Quantum free energy of a crystal with the fluorite structure at T = 1/8

An infinite crystal has lattice vectors (0, 2, 2), (2, 0, 2) and (2, 2, 0), with A of mass 2 at (0, 0, 0) and B of mass 1 at (1, 1, 1), (3, 3, 3). Each pair along a unit vector n has energy ½κ(n·(u − u′))² in its displacements, with κ = 3 at distance √3 and κ = 2 at distance 2. With ħ and Boltzmann's constant 1, bound W, the excess of the quantum over the classical free energy per mode.

Bounds are rounded outwards (lower ones down, upper ones up), and the gaps between them come from the printed numbers.

W is the mean of g = T ln(sinh y/y), y = 4√x, over the eigenvalues x = ω² of D, the matrix of force constants with each row divided by the mass of its site. As a sum of T ln(1 + x/ν²) over Matsubara frequencies ν, g(x) has derivatives of alternating sign. Since (a − b)² ≤ 2a² + 2b² for each spring, x is at most twice the highest ω² of one atom with the rest clamped, so x ≤ 16.

Site A has eight springs of 3 to mass 1, so its own block of D has eigenvalues 4, 4, 4 and it adds to tr D² 3×4² + 8×9/2 = 84.
Each of the two sites B has four springs of 3 to mass 2 and six springs of 2 to mass 1, so its own block of D has eigenvalues 8, 8, 8 and it adds to tr D² 3×8² + 4×9/2 + 6×4 = 234.

For k = 0, 1, …, the moments mₖ = ⟨xᵏ⟩ begin 1, 20/3, 184/3, 1928/3, 21512/3, 248920/3, 2949512/3, 35539552/3. The means of (16 − x)xᵏ begin 28/3, 136/3, 1016/3, 3112, 95272/3, 1033208/3.

A Gauss, Radau or Lobatto rule replaces the spectrum by a few weighted nodes with the same moments up to order K, fixing none, one or both ends of x's range as nodes. The others are the roots of a polynomial that is orthogonal under the weight which vanishes at those ends. The rule integrates a Hermite interpolant of g, whose remainder has one sign, so rules with a node at 0 give lower bounds and the others upper bounds.
K = 1: Lobatto gives (7/12) g(0) + (5/12) g(16), so W ≥ 0.652.
   Gauss gives g(20/3), so W ≤ 0.913.
K = 2: Radau gives (19/69) g(0) + (50/69) g(46/5), so W ≥ 0.810.
   Radau gives (98/117) g(34/7) + (19/117) g(16) ≈ 0.623 + 0.254, so W ≤ 0.877.
K = 3: Lobatto gives (311/1524) g(0) + 0.7114 g(127/17) + (49/580) g(16) ≈ 0 + 0.698 + 0.132, so W ≥ 0.830.
   Gauss, from the roots of 19x² − 263x + 588, gives 0.5309 g(2.804) + 0.469109 g(11.0385) ≈ 0.2723 + 0.5869, so W ≤ 0.860.
K = 4: Radau, from the roots of 21x² − 337x + 1076, gives (88/807) g(0) + 0.5120 g(4.398) + 0.3790 g(11.65) ≈ 0 + 0.356 + 0.490, so W ≥ 0.846.
   Radau, from the roots of 311x² − 3851x + 7420, gives 0.4630 g(2.387) + 0.5047 g(9.996) + 0.03231 g(16) ≈ 0.212 + 0.594 + 0.051, so W ≤ 0.857.
K = 5: Lobatto, from the roots of 1855x² − 27122x + 75277, gives 0.08409 g(0) + 0.47369 g(3.7240) + 0.42581 g(10.897) + 0.01641 g(16) ≈ 0 + 0.29500 + 0.52857 + 0.02571, so W ≥ 0.8492.
   Gauss, from the roots of 616x³ − 12843x² + 72503x − 91532, gives 0.33906 g(1.7707) + 0.375295 g(6.87880) + 0.285643 g(12.1996) ≈ 0.12535 + 0.34937 + 0.37994, so W ≤ 0.8547.
K = 6: Radau, from the roots of 22883x³ − 525273x² + 3466572x − 5869100, gives 0.045871 g(0) + 0.37566 g(2.604) + 0.33327 g(7.931) + 0.24520 g(12.42) ≈ 0 + 0.1830 + 0.3395 + 0.3297, so W ≥ 0.8522.
   Radau, from the roots of 75961x³ − 1481771x² + 7678276x − 8854932, gives 0.30487 g(1.6148) + 0.35994 g(6.1455) + 0.32931 g(11.747) + 0.005878 g(16) ≈ 0.10533 + 0.31174 + 0.42803 + 0.00921, so W ≤ 0.8544.

Gaps are relative to the last row's midpoint, W ≈ 0.854, and some odd K are skipped.
K | W ≥ | W ≤ | gap/W
6 | 0.8522 | 0.8544 | 0.26%
7 | 0.8527 | 0.8540 | 0.15%
8 | 0.85331 | 0.85387 | 0.066%
10 | 0.85356 | 0.85374 | 0.021%
12 | 0.853630 | 0.853688 | 0.0068%
These rules and 12 exact moments took 1 s. The Wigner–Kirkwood series begins 20/9 − 1472/135 + 987136/8505 − 22028288/14175 ≈ −1447, with growing terms. Over a range of T, K = 8 gives:
T | W ≥ | W ≤
1/2 | 0.448611 | 0.448612
1/4 | 0.665341 | 0.665383
1/8 | 0.85331 | 0.85387
1/16 | 0.9895 | 0.9912
1/32 | 1.0787 | 1.0815

Doubling the mass of every A changes the moments to 1, 6, 160/3, 536, 17122/3, …, and K = 12 then gives 0.779290 ≤ W′ ≤ 0.779352. The reduced isotopic partition-function ratio r per A has ln r = 9(W − W′)/T, so 5.3480 ≤ ln r ≤ 5.3567, where Bigeleisen and Mayer's first-order formula gives 16.0.